What does it cost to align the spins of Au²⁶⁺?

Au²⁶⁺ (iodine-like gold) has 53 electrons and a fixed nucleus, with H = Σᵢ(−½∇ᵢ² − 79/rᵢ) + W (continuum, nonrelativistic, atomic units), where W sums 1/rᵢⱼ over 1378 pairs. Bound the lowest energy E(S) at total spin S = 1/2, 9/2, 17/2, 25/2, 33/2, 41/2, 43/2, 51/2 and 53/2, and compare it with the ground state's, E₀.

Bounds, including those on the percentage cost of full polarization, are rounded outwards (lower ones down, upper ones up). Gaps and percentages come from the printed numbers.

The Hartree–Fock determinant [Kr] 4d¹⁰ 4f⁷ ⁸S° gives E₀ ≤ −17562. A multiplet of spin S or more has a component with 53/2 + S electrons up and 53/2 − S down, which fill levels separately. Without W, shell n holds n² of each at −3120.5/n²:

S | up, by shell | down, by shell | Σ 1/(2n²) | E(S) ≥
1/2 | 1 + 4 + 9 + 13 | 1 + 4 + 9 + 12 | 121/32 | −23599
9/2 | 1 + 4 + 9 + 16 + 1 | 1 + 4 + 9 + 8 | 377/100 | −23529
17/2 | 1 + 4 + 9 + 16 + 5 | 1 + 4 + 9 + 4 | 149/40 | −23248
25/2 | 1 + 4 + 9 + 16 + 9 | 1 + 4 + 9 | 92/25 | −22967
33/2 | 1 + 4 + 9 + 16 + 13 | 1 + 4 + 5 | 796/225 | −22080
41/2 | 1 + 4 + 9 + 16 + 17 | 1 + 4 + 1 | 764/225 | −21192
43/2 | 1 + 4 + 9 + 16 + 18 | 1 + 4 | 84/25 | −20970
51/2 | 1 + 4 + 9 + 16 + 22 | 1 | 147/50 | −18349
53/2 | 1 + 4 + 9 + 16 + 23 | 0 | 123/50 | −15353

This already excludes S = 53/2 for the ground state. Smearing the 53 electrons to Gaussians of width s lowers their repulsion, and their difference from a screening charge (charges q shaped like exp(−r²/a²)) has a positive Coulomb energy. Dropping that square gives Onsager's inequality W ≥ Σᵢu(rᵢ) − D, with u(r) = maxₛ[Σq erf(r/√(a² + s²))/r − 1/(√(2π)s)] and D = ΣΣqq′/√(π(a² + a′²)). That leaves independent electrons, whose lowest levels we add up. In −½∇² − 79/r + u with no condition on the spin, (q, a) = (1.7, 0.018), (5.5, 0.052), (16, 0.13), (29.8, 0.36) gives D ≤ 5273.30 and, per electron, the lower bounds 1s² −2740.79, 2s² −487.83, 2p⁶ −471.79, 3s² −139.57, 3p⁶ −131.74, 3d¹⁰ −116.74, 4s² −52.29, 4p⁶ −48.79, 4d¹⁰ −42.27, 4f⁷ −33.61, so E₀ ≥ −12580.25 − 5273.30 ≥ −17854.

Refitting the screening for each S, and taking a determinant of that spin, brackets each excitation energy:

S | determinant | E(S) ≤ | E(S) ≥ | E(S) − E₀
1/2 | [Kr] 4d¹⁰ 4f⁷ | −17561 | −17854 | 0 to 293
9/2 | [Kr] 4d⁹ 4f⁷ 5s | −17547 | −17838 | 0 to 307
17/2 | [Kr] 4d⁵ 4f⁷ 5s 5p³ 5d | −17479 | −17762 | 0 to 375
25/2 | [Ar] 3d¹⁰ 4s 4p³ 4d⁵ 4f⁷ 5s 5p³ 5d⁵ | −17369 | −17642 | 0 to 485
33/2 | [Ar] 3d⁶ 4s 4p³ 4d⁵ 4f⁷ 5s 5p³ 5d⁵ 5f⁴ | −16955 | −17206 | 356 to 899
41/2 | [Ne] 3s² 3p³ 3d⁵ 4s 4p³ 4d⁵ 4f⁷ 5s 5p³ 5d⁵ 5f⁷ 5g | −16464 | −16691 | 871 to 1390
43/2 | [Ne] 3s 3p³ 3d⁵ 4s 4p³ 4d⁵ 4f⁷ 5s 5p³ 5d⁵ 5f⁷ 5g² | −16325 | −16545 | 1017 to 1529
51/2 | 1s² 2s 2p³ 3s 3p³ 3d⁵ 4s 4p³ 4d⁵ 4f⁷ 5s 5p³ 5d⁵ 5f⁷ 5g⁶ | −14318 | −14486 | 3076 to 3536
53/2 | 1s 2s 2p³ 3s 3p³ 3d⁵ 4s 4p³ 4d⁵ 4f⁷ 5s 5p³ 5d⁵ 5f⁷ 5g⁷ | −11510 | −11649 | 5913 to 6344

Here are the certificates for four of these rows. For S = 25/2, (q, a) = (2.3, 0.021), (8.9, 0.068), (22.2, 0.19), (19.2, 0.53) and D ≤ 4917.26 (the unrounded sum of self-energies near 100, 465, 1035, 277 and cross terms near 325, 301, 93.9, 1105, 361, 854). For S = 33/2, (q, a) = (2.3, 0.021), (8.6, 0.066), (20.4, 0.2), (21.3, 0.56) and D ≤ 4516.10 (the unrounded sum of self-energies near 100, 447, 830, 323 and cross terms near 322, 263, 98.6, 940, 367, 825). For S = 43/2, (q, a) = (2.3, 0.021), (8.5, 0.068), (15.7, 0.2), (26.3, 0.56) and D ≤ 4086.71 (the unrounded sum of self-energies near 100, 424, 492, 493 and cross terms near 310, 203, 122, 713, 447, 784). For S = 53/2, (q, a) = (1.8, 0.03), (6.2, 0.086), (15.2, 0.22), (29.6, 0.54) and D ≤ 3375.68 (the unrounded sum of self-energies near 43.1, 178, 419, 647 and cross terms near 138, 139, 111, 450, 379, 871). Lower bounds on the filled levels:

subshell | S = 25/2 | S = 33/2 | S = 43/2 | S = 53/2
1s | 1↑ 1↓ −2750.85 | 1↑ 1↓ −2766.39 | 1↑ 1↓ −2787.87 | 1↑ −2872.55
2s | 1↑ 1↓ −496.82 | 1↑ 1↓ −511.52 | 1↑ 1↓ −528.61 | 1↑ −570.55
2p | 3↑ 3↓ −480.86 | 3↑ 3↓ −495.93 | 3↑ 3↓ −513.94 | 3↑ −562.34
3s | 1↑ 1↓ −147.11 | 1↑ 1↓ −156.32 | 1↑ −167.06 | 1↑ −183.23
3p | 3↑ 3↓ −139.40 | 3↑ 3↓ −149.07 | 3↑ −160.33 | 3↑ −178.38
3d | 5↑ 5↓ −124.73 | 5↑ 1↓ −135.68 | 5↑ −148.12 | 5↑ −168.79
4s | 1↑ −57.65 | 1↑ −61.57 | 1↑ −66.15 | 1↑ −71.46
4p | 3↑ −54.17 | 3↑ −58.18 | 3↑ −62.92 | 3↑ −68.73
4d | 5↑ −47.71 | 5↑ −51.98 | 5↑ −57.09 | 5↑ −63.40
4f | 7↑ −39.26 | 7↑ −43.89 | 7↑ −49.70 | 7↑ −55.83
5s | 1↑ −28.76 | 1↑ −30.19 | 1↑ −31.65 | 1↑ −33.32
5p | 3↑ −27.18 | 3↑ −28.61 | 3↑ −30.08 | 3↑ −31.89
5d | 5↑ −24.31 | 5↑ −25.76 | 5↑ −27.27 | 5↑ −29.12
5f | empty | 4↑ −22.20 | 7↑ −23.72 | 7↑ −25.26
5g | empty | empty | 2↑ −19.76 | 7↑ −20.52

So E(25/2) ≥ −12723.80 − 4917.26 ≥ −17642, E(33/2) ≥ −12689.40 − 4516.10 ≥ −17206, E(43/2) ≥ −12457.31 − 4086.71 ≥ −16545 and E(53/2) ≥ −8272.95 − 3375.68 ≥ −11649. As −17206 > −17562, every ground state of Au²⁶⁺ has S ≤ 31/2. S = 25/2 is not excluded: its determinant is 193 above the best one, but its gap is 273. Between neighbouring rows the bounds prove E(25/2) < E(33/2), E(33/2) < E(41/2), E(43/2) < E(51/2) and E(51/2) < E(53/2).

Each gap, split by evaluating the steps in the determinant, against its exchange energy X (uncertified):

S | gap | smearing loss | dropped square | the rest | X | gap/X
1/2 | 293 | 128 | 162 | 3 | 308 | 0.95
9/2 | 291 | 127 | 161 | 3 | 307 | 0.95
17/2 | 283 | 123 | 157 | 3 | 304 | 0.93
25/2 | 273 | 117 | 153 | 3 | 304 | 0.90
33/2 | 251 | 107 | 142 | 2 | 292 | 0.86
41/2 | 227 | 96 | 129 | 2 | 286 | 0.79
43/2 | 220 | 92 | 125 | 3 | 286 | 0.77
51/2 | 168 | 68 | 98 | 2 | 264 | 0.64
53/2 | 139 | 51 | 86 | 2 | 246 | 0.57

From S = 1/2 to 53/2 the antiparallel pairs, which no Fermi hole keeps apart, go from 702 to 0, and the smearing loss from 42% to 21% of X. Full polarization costs between 33.6% and 35.6% of the total binding energy.